7 repelling beads joined by 11 springs

Classical beads a to g move in three dimensions. Each of the springs ab, ac, bc, bf, cd, ce, cf, de, dg, ef, fg has the energy r²/2, and each of the 21 pairs of beads adds 1/r, r being their distance. Springs can cross. Enclose the lowest energy E₀.

Bounds are rounded outwards (lower ones down, upper ones up), the best c down, and energies in other dimensions up. Gaps come from the printed bounds.

For any w > 0, 1/r ≥ m(w) − wr²/2 with m = (3/2)w^(1/3), and equality at w = 1/r³. Giving each pair a weight w leaves Σ m(w) plus a quadratic form in the positions, with the matrix Ω = L − L(w), where L is the springs' graph Laplacian and L(w) that of the weights. So Ω ⪰ 0 proves E₀ ≥ Σ m(w).

Equal weights. The degrees are 2, 3, 5, 3, 3, 4, 2, and det(λ − L) = λ(λ − 3)(λ⁵ − 19λ⁴ + 136λ³ − 452λ² + 685λ − 371). Its lowest nonzero root, 1.228, must cover the eigenvalue 7w of L(w), so w = 0.1754 (rounded down) and E₀ ≥ 17.63.

Paths. There are 11, 9, 1 pairs at graph distances D = 1, 2, 3. Try w = c/D³. By Cauchy–Schwarz a pair's r² is at most D times the sum of r² along a shortest path, so it loads each spring there by c/D², shared equally among such paths. The eight heaviest loads, divided by c, are
cd: 1 + (17/6)/4 + (1/3)/9 = 1.7454
ac: 1 + (5/2)/4 + (2/3)/9 = 1.6991
fg: 1 + (7/3)/4 + (2/3)/9 = 1.6574
bf: 1 + 2/4 + (1/3)/9 = 1.537
bc ce: 1 + (3/2)/4 = 1.375
cf dg: 1 + (4/3)/4 + (1/3)/9 = 1.3704
ef: 1 + (4/3)/4 = 1.3333
de: 1 + (5/6)/4 = 1.2083
Loads up to 1 keep Ω ⪰ 0, so c ≈ 0.5729. The unrounded c gives m ≈ 1.2458, 0.6229, 0.4153 and E₀ ≥ 19.72. Testing Ω directly allows c = 0.6694, for 20.77.

Free weights. E is convex in the Gram matrix of the beads, so its minimum in 6 dimensions is easy to find, and its unrounded distances give the best w, here rounded down.
pairs | D | r | w | m
ab | 1 | 1.047 | 0.871 | 1.4325
ac | 1 | 1.243 | 0.52 | 1.2062
bc | 1 | 1.068 | 0.821 | 1.4046
bf | 1 | 1.214 | 0.558 | 1.2349
cd | 1 | 1.309 | 0.446 | 1.1460
ce | 1 | 1.078 | 0.797 | 1.3907
cf | 1 | 1.054 | 0.853 | 1.4226
de | 1 | 1.036 | 0.898 | 1.4472
dg | 1 | 1.158 | 0.644 | 1.2953
ef | 1 | 1.154 | 0.65 | 1.2994
fg | 1 | 1.258 | 0.502 | 1.1921
ad | 2 | 2.505 | 0.0636 | 0.5987
ae | 2 | 2.231 | 0.09 | 0.6722
af | 2 | 2.021 | 0.121 | 0.7419
bd | 2 | 2.217 | 0.0918 | 0.6767
be | 2 | 1.887 | 0.148 | 0.7934
bg | 2 | 2.362 | 0.0759 | 0.6351
cg | 2 | 1.909 | 0.143 | 0.7844
df | 2 | 1.396 | 0.367 | 1.0739
eg | 2 | 1.660 | 0.218 | 0.9028
ag | 3 | 3.032 | 0.0358 | 0.4944
Ω has the diagonal 0.299, 0.434, 1.42, 0.49, 0.199, 0.949, 0.381, and exact elimination finds only the positive pivots 0.299, 0.379, 0.254, 0.01, 0.004, 0.003. So E₀ ≥ 21.8450. Weights of 14 digits (<0.01 s) give 21.853877, and with the best of 150 descents in 3D,
21.853877 ≤ E₀ ≤ 21.853878.

Relative to the upper bound, the gap is 19% with equal weights, 9.8% with paths, 5.0% with the best c and under 0.0001% with free weights. The relaxed optimum spans 3 dimensions (numerically), with Σx² = 6.49, 1.60, 0.693 along its principal axes. The best energies found in 1D (24.4952) and in 2D (22.0331) obey the same bound.